Weighted clusters for the transverse-field Ising ferromagnet on a 2/5-depleted face-centred cubic lattice, J = (−0.8, −1, −0.6, −1), h = 2.5

Spins 1/2 with Pauli matrices X, Y, Z sit on an infinite face-centred cubic lattice with 2/5 of its sites removed. Its 3D cell has three sites (A1, A2, B), and A2(1,0,0) is A2 shifted by (1,0,0) cells. Each cell's nine bonds form four symmetry classes:
class 1, J₁ = −0.8: A1–A2, A1–A2(1,0,0), A1–A2(0,1,0), A1–A2(1,1,0) (making sheets)
class 2, J₂ = −1: A1–A1(1,0,0), A2–A2(1,0,0) (making chains)
class 3, J₃ = −0.6: B–B(1,0,0) (making chains)
class 4, J₄ = −1: A1–B, A2–B(0,0,1) (making three-site paths)
H = Σ J ZᵢZⱼ − h Σ Xᵢ counts each bond once, with h = 2.5. Bound the ground-state energy per site, e.

Bounds are rounded outwards (lower ones down, upper ones up). Gaps and percentages come from the printed numbers.

Let z₁, z₂, z₃, z₄ be the means of ⟨ZZ⟩ over each class and x(A), x(B) those of ⟨X⟩ over each letter's sites. Then e = −(16/15)z₁ − (2/3)z₂ − 0.2 z₃ − (2/3)z₄ − (5/3)x(A) − (5/6)x(B). A site's X term anticommutes with its half of its bonds, of norm 3.1 at an A site and 1.6 at a B site. Their squares add, so e ≥ −(2/3)√(2.5² + 3.1²) − (1/3)√(2.5² + 1.6²) ≥ −3.6444.

Any state bounds e from above. These repeat a unit along the given cell vectors, perhaps with commuting or disjoint gates on top, so that interval arithmetic can evaluate them on the infinite lattice.
optimized unit | repeated by | e ≤
three unentangled spins | (1,0,0) (0,1,0) (0,0,1) | −3.2453
three spins with 9 commuting gates exp(−iθSᶻSᶻ), one a bond, in local axes | (1,0,0) (0,1,0) (0,0,1) | −3.2530
one 15-site cluster | (2,1,0) (1,0,1) (1,−2,0) | −3.2500
one 15-site cluster joined by three 4-site and one 3-site gate | (2,1,0) (1,0,1) (1,−2,0) | −3.2527

For Anderson's cluster bound, spread one cell's total couplings, −3.2 for z₁, −2 for z₂, −0.6 for z₃, −2 for z₄, −5 for x(A) and −2.5 for x(B), over the matching terms in a cluster, to make an operator W. Averaged over its symmetry copies, ⟨W⟩ = 3e in the ground state, so e ≥ λ/3 for its lowest eigenvalue λ. The weights can be tuned, and other terms added with weights that cancel over equivalent places, since neither changes that average. These are five of 35 clusters tried with tuned weights, each the best trade-off of bound and simplicity in its size range, except III, picked as a weaker contrast:
I, a triangle with four of its twelve neighbours: A1, A2, A1(−1,0,0), A2(1,0,0), A2(−1,0,0), B, B(−1,0,0)
II, a triangle with six of its twelve neighbours: A1, A2, A1(−1,0,0), A2(1,0,0), A2(−1,0,0), A1(1,0,0), A1(−2,0,0), B, B(−1,0,0)
III, A1 with four of its seven neighbours and four further sites: A1, A2, A2(1,0,0), A2(0,1,0), A2(1,1,0), B(0,0,1), B(1,0,1), B(0,1,1), B(1,1,1)
IV, A1 with its seven neighbours and two further sites: A1, B, A1(1,0,0), A1(−1,0,0), B(1,0,0), B(−1,0,0), A2, A2(1,0,0), A2(0,1,0), A2(1,1,0)
V, A1 with its seven neighbours and five further sites: A1, B, A2(0,0,−1), A1(1,0,0), A1(−1,0,0), B(1,0,0), B(−1,0,0), A2, A2(1,0,0), A2(0,1,0), A2(1,1,0), A1(2,0,0), A1(−2,0,0)

The table has certified lower bounds on e, with the number of free weights in brackets. The gap is from a row's best bound to the best trial state's energy, relative to that energy's magnitude, 3.2530.
cluster | sites | bonds by class | equal weights | tuned weights | added pair terms | added three-site terms | gap | seconds
I | 7 | 4+3+1+2 | −3.3170 | −3.2809 (4) | −3.2788 (11) | −3.2787 (34) | 0.79% | 0.4
II | 9 | 6+5+1+2 | −3.3180 | −3.2679 (7) | −3.2643 (27) | −3.2639 (129) | 0.34% | 6
III | 9 | 4+2+2+4 | −3.2897 | −3.2825 (1) | none free | none free | 0.91% | 0.3
IV | 10 | 8+4+2+3 | −3.2975 | −3.2613 (6) | −3.2590 (18) | −3.2587 (72) | 0.18% | 3
V | 13 | 8+6+2+4 | −3.3956 | −3.2577 (10) | −3.2551 (41) | not run | 0.065% | 18
On V, tuned weights close 97% of the gap from −3.3956 and added pair terms 1.8%.

Number the sites of IV from 1 to 10. Each row's terms share its weight evenly.
for | terms | equal weight | mean in a ground state of that W | tuned weight
z₁ | 1–7, 1–8, 1–9, 1–10 | −1.6 | 0.796 | −3
z₁ | 3–8, 3–10, 4–7, 4–9 | −1.6 | 0.746 | −0.2
z₂ | 1–3, 1–4 | −1 | 0.847 | −2.1
z₂ | 7–8, 9–10 | −1 | 0.717 | 0.1
z₃ | 2–5, 2–6 | −0.6 | 0.546 | −0.6
z₄ | 1–2 | −2/3 | 0.734 | −1.5
z₄ | 3–5, 4–6 | −4/3 | 0.640 | −0.5
x(A) | 1 | −5/7 | 0.290 | −2.6
x(A) | 3, 4 | −10/7 | 0.454 | −1.1
x(A) | 7, 8, 9, 10 | −20/7 | 0.553 | −1.3
x(B) | 2 | −5/6 | 0.645 | −1.7
x(B) | 5, 6 | −5/3 | 0.729 | −0.8
Equal weights let x(A) be 0.290 on site 1 but 0.553 on the equivalent site 7. Tuning gives these two terms the weights −2.6 and −0.33, and both means become 0.446 in a mixture of the tuned W's lowest states. With these rounded weights, interval Cholesky factorization proves W ≥ −9.7847, so e ≥ −3.2616. The table's −3.2613 comes from a separate certificate, with the weights tuned to seven decimals.

That optimum still tells apart operators that the lattice makes equivalent. Added terms equalize the set below, the best of up to four tried, using one of the twelve further free weights.
added terms | mean beforehand | weight
Y₁Y₃, Y₁Y₄ | −0.043 | −0.27
Y₇Y₈, Y₉Y₁₀ | −0.017 | 0.27
The twelve earlier weights are now −3.06, −0.14, −3.17, 1.17, −0.6, −1.42, −0.58, −3.12, −1.56, −0.32, −1.62, −0.88. With this rounding, W ≥ −9.7793, so e ≥ −3.2598, a gain of 0.0018. The table's −3.2590 comes from a separate certificate, with all 18 free weights tuned to seven decimals.

The best lower bound is the table's entry for V with added pair terms, whose certificate isn't printed. So −3.2551 ≤ e ≤ −3.2530, which is 0.0077 to 0.0098 below the unentangled state's −3.2453. Quantum Monte Carlo on 1152 sites at temperature 1/10 gives an uncertified −3.2533 ± 0.0006.

Retuning cluster IV, without added terms, at other values of h gives these bounds, beside some of its uncertified means:
h | e ≥ | x(A) | x(B)
1 | −2.7059 | 0.16 | 0.31
1.5 | −2.8381 | 0.25 | 0.45
2 | −3.0229 | 0.34 | 0.59
3 | −3.5560 | 0.57 | 0.80
3.5 | −3.9084 | 0.70 | 0.88
4.5 | −4.7469 | 0.87 | 0.96
Used as a trial state at another h, the original ground state has energy e + (−(2/3)x(A) − (1/3)x(B))(h − 2.5), which can't be below that row's bound. Since e ≤ −3.2530, h = 3 gives (2/3)x(A) + (1/3)x(B) ≤ (−3.5560 + 3.2530)/(−0.5) ≤ 0.606 and h = 2 gives (2/3)x(A) + (1/3)x(B) ≥ (−3.0229 + 3.2530)/0.5 ≥ 0.460.